Casimir inequalities for a spin-1 Heisenberg strip with four sites, two triangles and two hexagons per cell

Each cell n ∈ ℤ has spins aₙ, bₙ, cₙ and dₙ of length 1 (ħ = 1), and

H = Σₙ [aₙ·bₙ + bₙ·cₙ + aₙ·dₙ + dₙ·cₙ₊₁ + bₙ·aₙ₊₁ + cₙ·bₙ₊₁ + cₙ·aₙ₊₁].

Bound the ground-state energy per cell, e, in exact rationals by adding angular momenta.

Bounds are rounded outwards (lower ones down, upper ones up), but a fraction's decimal after ≈ is rounded to the nearest. The gap and percentages come from the printed bounds, and the one after “at most” is rounded up.

Averaged over n, let x = ⟨aₙ·bₙ + bₙ·cₙ⟩/2, y = ⟨aₙ·dₙ + dₙ·cₙ₊₁⟩/2, z = ⟨bₙ·aₙ₊₁ + cₙ·bₙ₊₁⟩/2 and u = ⟨cₙ·aₙ₊₁⟩, so that e = 2x + 2y + 2z + u. A block here is two groups of spins, with one coupling inside each and one between them. The pairs in a group of total length A add up to [A(A + 1) − Σs(s + 1)]/2, and groups of lengths A ≥ B have a scalar product in [−B(A + 1), AB]. A block's lowest level, averaged over its images under the lattice's symmetries, is a linear inequality on the means, and a linear program combines these.

Single bonds give x ≥ −2, y ≥ −2, z ≥ −2 and u ≥ −2, so e ≥ −4 − 4 − 4 − 2 = −14.

Blocks of three spins:
- With c₁ + a₂ of length 0, 1 or 2, 2 b₁·(c₁ + a₂) + c₁·a₂ is at least 0 − 2 = −2, −4 − 1 = −5 or −6 + 1 = −5, so 2x + 2z + u ≥ −5 (the last optimum had −10).
- d₁·(a₁ + c₂) ≥ −1×(2 + 1), so y ≥ −3/2 (was −2).
Then e = (2x + 2z + u) + 2y ≥ −5 − 3 = −8. An optimal point is x = −3/2, y = −3/2, z = −3/2, u = 1.

Blocks of four spins:
- a₂·(b₁ + b₂ + d₂) ≥ −1×(3 + 1), so x + y + z ≥ −4 (was −9/2).
- With c₁ + a₂ of length 0, 1 or 2, 2 (b₁ + b₂)·(c₁ + a₂) + 3 c₁·a₂ is at least 0 − 6 = −6, −6 − 3 = −9 or −12 + 3 = −9, so 4x + 4z + 3u ≥ −9.
Then e = (2/3)(x + y + z) + (1/3)(4x + 4z + 3u) + (4/3)y ≥ −8/3 − 3 − 2 = −23/3 ≈ −7.6667. An optimal point is x = −3/2, y = −3/2, z = −1, u = 1/3. Such blocks of five or six gain nothing in x, y, z and u alone.

Bring in the uncoupled p = ⟨aₙ·cₙ⟩, q = ⟨aₙ·aₙ₊₁ + cₙ·cₙ₊₁⟩/2 and r = ⟨cₙ·aₙ₊₂⟩, which must cancel in the end:
- With c₁ + a₂ + c₂ + a₃ of length 0, 1, 2, 3 or 4, 3 b₂·(c₁ + a₂ + c₂ + a₃) + c₁·a₂ + c₁·c₂ + c₁·a₃ + a₂·c₂ + a₂·a₃ + c₂·a₃ is at least −4, −9, −10, −10 or −9, so 6x + 6z + 2u + p + 2q + r ≥ −10.
- With c₁ + a₂ + c₂ + a₃ of length 0, 1, 2, 3 or 4, 4 b₂·(c₁ + a₂ + c₂ + a₃) + c₁·a₂ + c₁·c₂ + c₁·a₃ + a₂·c₂ + a₂·a₃ + c₂·a₃ is at least −4, −11, −13, −14 or −14, so 8x + 8z + 2u + p + 2q + r ≥ −14.
- With c₁ + a₂ and c₂ + a₃ of lengths (0, 0), (0, 1), (0, 2), (1, 0), (1, 1), (1, 2), (2, 0), (2, 1) or (2, 2), −3 (c₁ + a₂)·(c₂ + a₃) + c₁·a₂ + 3 c₂·a₃ is at least −8, −5, 1, −7, −7, −4, −5, −8 or −8, so 4u − 3p − 6q − 3r ≥ −8.
Then e = (1/5)(6x + 6z + 2u + p + 2q + r) + (1/10)(8x + 8z + 2u + p + 2q + r) + 2y + (1/10)(4u − 3p − 6q − 3r) ≥ −2 − 7/5 − 3 − 4/5 = −36/5 = −7.2. An optimal point is x = −13/20, y = −3/2, z = −27/20, u = −1/5, p = 0, q = 1, r = 2/5.

All two-group blocks of up to six among seven consecutive spins (ordered a₁, b₁, c₁, d₁, a₂, …), with 15 unknowns, give e ≥ −64/9 ≈ −7.1111 from 6 inequalities, a separate certificate that is not printed. The uncoupled p, q and r were picked with hindsight, by trying subsets of the means in this program's certificate.

From above, take products of blocks in which two groups at full length are coupled to their least total spin. The projection theorem gives the moments, and a bond between blocks has their product. Periods of 1 and 2 cells were searched.
- Single spins, repeated every cell: point a₁, c₁ up and b₁, d₁ down. Then x = −1, y = −1, z = −1 and u = 1, so e ≤ −5.
- Pairs: nothing lower was found.
- Up to four spins, repeated every two cells: couple a₁ + c₂ (spin 2) with d₁ to total spin 1, pointing up, so that, for example, ⟨a₁·d₁⟩ = −3/2, ⟨aᶻ₁⟩ = 3/4 and ⟨dᶻ₁⟩ = −1/2; couple b₁ + b₂ + d₂ (spin 3) with a₂ to total spin 2, pointing down, so that, for example, ⟨b₁·a₂⟩ = −4/3, ⟨bᶻ₁⟩ = −8/9 and ⟨aᶻ₂⟩ = 2/3; point c₁ up. Then x = (−2×2/3 − 4/3 − 8/9)/4 = −8/9, y = (−2×3/2 − 4/3 − 8/9)/4 = −47/36, z = (−4/3 − 2×2/3 − 8/9)/4 = −8/9 and u = (2/3 + 9/16)/2 = 59/96, so e ≤ −533/96 ≈ −5.5521.

Numerically, weighted clusters of 8 spins certify e ≥ −7.274 (0.2 s for the best cluster tried), and a matrix-product state of bond dimension 32 certifies e ≤ −6.547 (1 s). The gap between the rational bounds −64/9 (from all two-group blocks) and −533/96 is 1.56, about 24% of |e| ≈ 6.547. By the numerical bounds, the rational lower bound's own error is at most 37% of that gap.

The matrix-product state has x = −1.1406, y = −1.4111, z = −1.0420, u = 0.6395, p = 0.7559, q = 0.7119 and r = 0.5803 (uncertified). Its excess over −36/5, which includes its own error, is the sum of each inequality's slack times its multiplier:

inequality | slack | multiplier | product
6x + 6z + 2u + p + 2q + r ≥ −10 | 0.9434 | 1/5 | 0.1887
8x + 8z + 2u + p + 2q + r ≥ −14 | 0.5782 | 1/10 | 0.0578
y ≥ −3/2 | 0.0889 | 2 | 0.1778
4u − 3p − 6q − 3r ≥ −8 | 2.2780 | 1/10 | 0.2278

These products, from the rounded means, add up to 0.6521.

With coupling J on the u bonds, e = 2x + 2y + 2z + Ju. Keep to coupled pairs. Other blocks then matter too:
- With c₁ + a₂ of length 0, 1 or 2, (b₁ + b₂)·(c₁ + a₂) + 3 c₁·a₂ is at least 0 − 6 = −6, −3 − 3 = −6 or −6 + 3 = −3, so 2x + 2z + 3u ≥ −6.
- a₂·(c₁ + d₂) ≥ −1×(2 + 1), so y + u ≥ −3.

J | optimal x, y, z, u | e ≥
0 to 3/2 | −3/2, −3/2, −1, 1/3 | −8 + (1/3)J
3/2 to 3 | −3/2, −3/2, 0, −1 | −6 − J
3 to 4 | −1, −3/2, 1/4, −3/2 | −9/2 − (3/2)J